Band bottom of an orthorhombic array of antidots with space group Pnma

A particle in the infinite continuum has H = −∇²/(4π²) + V. The cell is spanned by perpendicular vectors of lengths 1, 0.8 and 1.25. With centres in fractional coordinates, V = 3 in balls of radius 0.2 centred at (0.2, 3/4, 1/8), (0.3, 1/4, 5/8), (0.7, 3/4, 3/8) and (0.8, 1/4, 7/8); and V = 0 elsewhere. Bound its least energy E₀.

Bounds are rounded outwards (lower ones down, upper ones up), and each term in a sum's upper bound is rounded up. Percentage widths come from the printed numbers.

The balls fill f = 4×(4π/3)×0.2³ ≈ 0.13404 of the cell. So ⟨V⟩ ≈ 0.4021, its variance is σ² ≈ 1.0447, and 0 ≤ E₀ ≤ 0.403. Wave vectors are listed in the reciprocal basis, so exp(2πi G·r) is periodic for integers G = (h, j, l), and |G|² = h² + 1.5625j² + 0.64l². The ground state is periodic, and every wave but the constant has kinetic energy t = |G|² ≥ 0.64. Temple's bound is ⟨V⟩ − σ²/(0.64 − ⟨V⟩) ≥ −3.99, no better than min V. Capping all those t at 0.64 lowers H to 0.64 + V minus 0.64 times the projector on the constant. So E is a lower bound if 0.64 + V − E is positive, with harmonic mean at least 0.64. At E = 0.072 that mean is 1/(0.13404/3.568 + 0.86596/0.568) ≈ 0.6401.

The Fourier coefficients are V(G) = V f F S, where F = 3(sin x − x cos x)/x³ at x = 2π|G| × radius, and S is the mean of exp(−2πi G·r) over the centres. Let w sum |V(G)|² over a set of equivalent G, so that by Parseval the w total σ². Among the first shells, it vanishes for (0, 0, 1), (1, 0, 0), (0, 1, 0), (0, 0, 2) and (1, 1, 0). Off the constant, H ≥ t, so by the Schur complement any E below 0.64 with Σ w/(t − E) ≤ ⟨V⟩ − E is a lower bound. Try E = 0.062, with F and w calculated from unrounded values:

G | count | t | x | F | S | w | w/(t − 0.062) ≤
(1, 0, 1) | 4 | 1.64 | 1.61 | 0.764 | 0.219 | 0.0180 | 0.0115
(0, 1, 1) | 4 | 2.2025 | 1.86 | 0.693 | 0.707 | 0.1552 | 0.0726
(1, 1, 1) | 8 | 3.2025 | 2.25 | 0.578 | 0.672 | 0.1951 | 0.0622

The remaining 0.6764, or 65% of σ², has t ≥ 3.56 and adds at most 0.1934. The total, 0.3397, is under ⟨V⟩ − E ≥ 0.3401, so E₀ ≥ 0.062, which is worse than 0.072.

Now keep all waves below t = Λ, and write [g] for a function's matrix in them. Schur's bound subtracts ([V²] − [V]²)/(Λ − E) from [V]. Capping the kinetic energy at Λ replaces [V] by [1/(Λ + V − E)]⁻¹ − Λ + E, since a positive g is at least [1/g]⁻¹. Either way, E is a lower bound if t plus that matrix has no eigenvalue below E.

waves | Λ | Ritz (upper) | Schur | capped | width/(⟨V⟩ − E₀) | time
1 | 0.640 | 0.41 | −0.51 | 0.07 | 221% | 5 ms
15 | 2.56 | 0.33 | 0.05 | 0.18 | 98% | 6 ms
51 | 5.56 | 0.259 | 0.219 | 0.228 | 20% | 10 ms
143 | 10.9 | 0.252 | 0.236 | 0.238 | 9.1% | 36 ms
413 | 21.0 | 0.2497 | 0.2439 | 0.2443 | 3.5% | 0.3 s
987 | 38.6 | 0.2486 | 0.2462 | 0.2463 | 1.5% | 2.1 s

So 0.2463 ≤ E₀ ≤ 0.2486. The table's percentages take ⟨V⟩ − E₀ as 0.1535. From 143 waves on, the width falls about as Λ^−1.4. The Ritz state has kinetic energy 0.096, and 5.1% of its weight in the balls, which fill 13%.

Second-order perturbation theory has Σw/t ≈ 0.0110 + 0.0705 + 0.0609, plus at most 0.1900. Its energy, in [0.069, 0.260], isn't placed on either side of E₀ by these bounds.

At other strengths:

V scaled by | ⟨V⟩ | capped, one wave | E₀ from 413 waves
−1 | −0.402 | −2.465 | [−0.820, −0.800]
0.25 | 0.101 | 0.047 | [0.0869, 0.0875]
1 | 0.402 | 0.072 | [0.2443, 0.2497]
4 | 1.608 | 0.081 | [0.444, 0.475]